Ising model on the pyrochlore lattice, with J₁, J₂ and Y

The infinite pyrochlore lattice has sites (0,0,0), (1,1,0), (1,0,1), (0,1,1), repeated with periods (2,2,0), (2,0,2) and (0,2,2), with metric R² = x² + y² + z². Each site has a spin σ = ±1, and H = Σ J σᵢσⱼ + Σ Y σᵢσⱼσₖσₗ, counting each pair once, with couplings labelled by symmetry class. Y acts on every image of the regular tetrahedron (0,0,0), (1,1,0), (1,0,1), (0,1,1) (1/2 per site).

class | R² | example | pairs per site
1 | 2 | (0,0,0) to (1,1,0) | 3
2 | 6 | (0,0,0) to (2,−1,1) | 6

Bound the ground-state energy per site, E₀, for (J₁, J₂, Y) = (10, −7, 4), (3, −1, 1), (3, 1, 1), (−3, 2, −1) and (−4, 1, 1).

With spatial averages C = ⟨σᵢσⱼ⟩ and U = ⟨σᵢσⱼσₖσₗ⟩, the energy per site is E = 3J₁C₁ + 6J₂C₂ + (1/2)YU. An inequality that holds in every state of a small cluster can be averaged over all the cluster's symmetry images. That makes it a linear constraint on these moments in any configuration, periodic or not. Below, a, b, c, … are the values on a cluster's sites, in order, and brackets give the classes of their pairs. Each step adds a constraint that the last optimum violates, and minimizes E again. The steps were picked from a wider search, with the final certificate known.

For (10, −7, 4), E = 30C₁ − 42C₂ + 2U. Term by term, E ≥ −74 at the moments (C₁, C₂, U) = (−1, 1, −1).
On the triangle a (0,0,0), b (1,1,0), c (2,−1,1) [ab in class 1; ac, bc in 2], ⟨(a+b−c)²⟩ = 3 + 2C₁ − 4C₂ ≥ 1, as the sum is odd, so L₁ = 1 + C₁ − 2C₂ ≥ 0. It was −2 at the last optimum; now linear programming gives E ≥ −32 at (−1, 0, −1).
On the equilateral triangle a (0,0,0), b (1,1,0), c (1,0,1) [all pairs in class 1], (a+b+c)² ≥ 1 gives L₂ = 1 + 3C₁ ≥ 0. It was −2; now E ≥ −26 at (−1/3, 1/3, −1).
On the regular tetrahedron a (0,0,0), b (1,1,0), c (1,0,1), d (0,1,1) [all pairs in class 1; abcd in U], ⟨(1−a)(1−b)(1−c)(1−d) + (1+a)(1+b)(1+c)(1+d)⟩ = 2 + 12C₁ + 2U, so L₃ = 1 + 6C₁ + U ≥ 0. It was −2; now E ≥ −23 at (0, 1/2, −1).
The certificate is E + 23 = 21L₁ + (3/2)L₃ + (1/2)(1 + U), in which no term is negative. From above, a search of periodic cells suggests σ = −1 only at (0,0,0), (2,3,1), (3,1,2), (1,2,3), with periods (4,0,0), (0,4,0), (0,0,4) (16-site cell). Per cell 24 of 48 and 24 of 96 pairs are antiparallel, which matches the optimum, so E₀ = −23.
Relative to the ordering energy (a uniformly random configuration’s energy minus this one’s), 23, the gap went 222%, 39%, 13%, 0, and dropping one constraint reopens it to 117% (L₁) or 13% (L₃). For general couplings the multipliers are −3J₂ on L₁, (J₁ + J₂)/2 on L₃ and (Y − J₁ − J₂)/2 on (1 + U). Varying J₂ alone, the proof holds for −10 ≤ J₂ ≤ −6. Above −6 the structure is beaten by σ = −1 only where 2x + y ≡ 0, 3 mod 4 (8-site cell), with moments (−1/3, 1/3, 1).

For (3, −1, 1), E = 9C₁ − 6C₂ + (1/2)U. With L₁ to L₃, E ≥ −9/2 at (−1/3, 1/3, 1).
The certificate is E + 9/2 = 3L₁ + L₃ + (1/2)(1 − U). Take σ = −1 only where 2x + y ≡ 0, 3 mod 4 (8-site cell). Per cell 16 of 24 and 16 of 48 pairs are antiparallel, which matches the optimum, so E₀ = −9/2.
Relative to the ordering energy, 9/2, dropping one constraint reopens the gap to 89% (L₁) or 22% (L₃). The simpler choice of σ = −1 only where z ≡ 1 mod 2 (4-site cell) has moments (−1/3, −1/3, 1), so the certificate's nonzero term is L₁ = 4/3, and it lies 3·(4/3) = 4 above the lower bound.

For (3, 1, 1), E = 9C₁ + 6C₂ + (1/2)U. With L₁ to L₃, E ≥ −17/2 at (−1/3, −1, 1).
On (2,2,0), (1,0,1), (3,1,2) [all pairs in class 2], (a+b+c)² ≥ 1 gives L₄ = 1 + 3C₂ ≥ 0. It was −2; now E ≥ −9/2 at (−1/3, −1/3, 1).
The certificate is E + 9/2 = (3/2)L₃ + 2L₄ + (1 − U). Take σ = −1 only where z ≡ 1 mod 2 (4-site cell). Per cell 8 of 12 and 16 of 24 pairs are antiparallel, which matches the optimum, so E₀ = −9/2.
Relative to the ordering energy, 9/2, the gap went 89%, 0, and dropping one constraint reopens it to 22% (L₃) or 89% (L₄). As C₁ = −1/3 + (1/6)L₃ + (1/6)(1 − U), any configuration within ε of E₀ has −1/3 ≤ C₁ ≤ −1/3 + (1/6)ε.

For (−3, 2, −1), E = −9C₁ + 12C₂ − (1/2)U. With L₁ to L₄, E ≥ −27/2 at (1, −1/3, 1).
On (−1,−1,0), (0,0,0), (1,0,1) [ab, bc in 1; ac in 2], (a−b+c)² ≥ 1 gives L₅ = 1 − 2C₁ + C₂ ≥ 0. It was −4/3; now E ≥ −15/2 at (1/3, −1/3, 1).
The certificate is E + 15/2 = (5/2)L₄ + (9/2)L₅ + (1/2)(1 − U). Take σ = −1 only where y ≡ 0, 3 mod 4 (8-site cell). Per cell 8 of 24 and 32 of 48 pairs are antiparallel, which matches the optimum, so E₀ = −15/2.
Relative to the ordering energy, 15/2, the gap went 80%, 0, and dropping one constraint reopens it to 67% (L₄) or 80% (L₅). For general couplings the multipliers are (J₁ + 4J₂)/2 on L₄, −3J₁/2 on L₅ and −Y/2 on (1 − U). Varying Y alone, the proof holds for Y ≤ 0.

For (−4, 1, 1), E = −12C₁ + 6C₂ + (1/2)U. With L₁ to L₅, E ≥ −13/2 at (1, 1, −1).
On the regular tetrahedron a (0,0,0), b (1,1,0), c (1,0,1), d (0,1,1), add these lines, whose means follow the arrows:
  −(ab + ac + ad + bc + bd + cd) → −6C₁
  3abcd → 3U
Over 2⁴ states the least sum is −3, so L₆ = 1 − 2C₁ + U ≥ 0. It was −2; now E ≥ −37/6 at (1/3, −1/3, −1/3).
On a cluster of 19 sites, optimized weights (not listed), checked on all 2¹⁹ states, give L₇ = 59 − 102C₁ + 84C₂ + 7U ≥ 0. It was −16/3; now E ≥ −61/10 at (2/5, −1/5, −1/5).
The certificate is E + 61/10 = (99/20)L₅ + (33/80)L₆ + (1/80)L₇. Take σ = −1 only where x + y − z ≡ 0 mod 8 (8-site cell). Per cell 6 of 24 and 24 of 48 pairs are antiparallel, and the moments are (1/2, 0, 0), so −61/10 ≤ E₀ ≤ −6. The gap, (1/80)·8 = 1/10, comes from L₇ = 8. The search did not close it.
Relative to the ordering energy, 6, the gap went 8.3%, 2.8%, 1.7%, and dropping one constraint widens it to 49% (L₅), 8.3% (L₆) or 2.8% (L₇). The simpler choice of σ = +1 everywhere has moments (1, 1, 1), so the certificate's nonzero term is L₇ = 48, and it lies (1/80)·48 = 3/5 above the lower bound.

The searches whose results were kept took 2 s.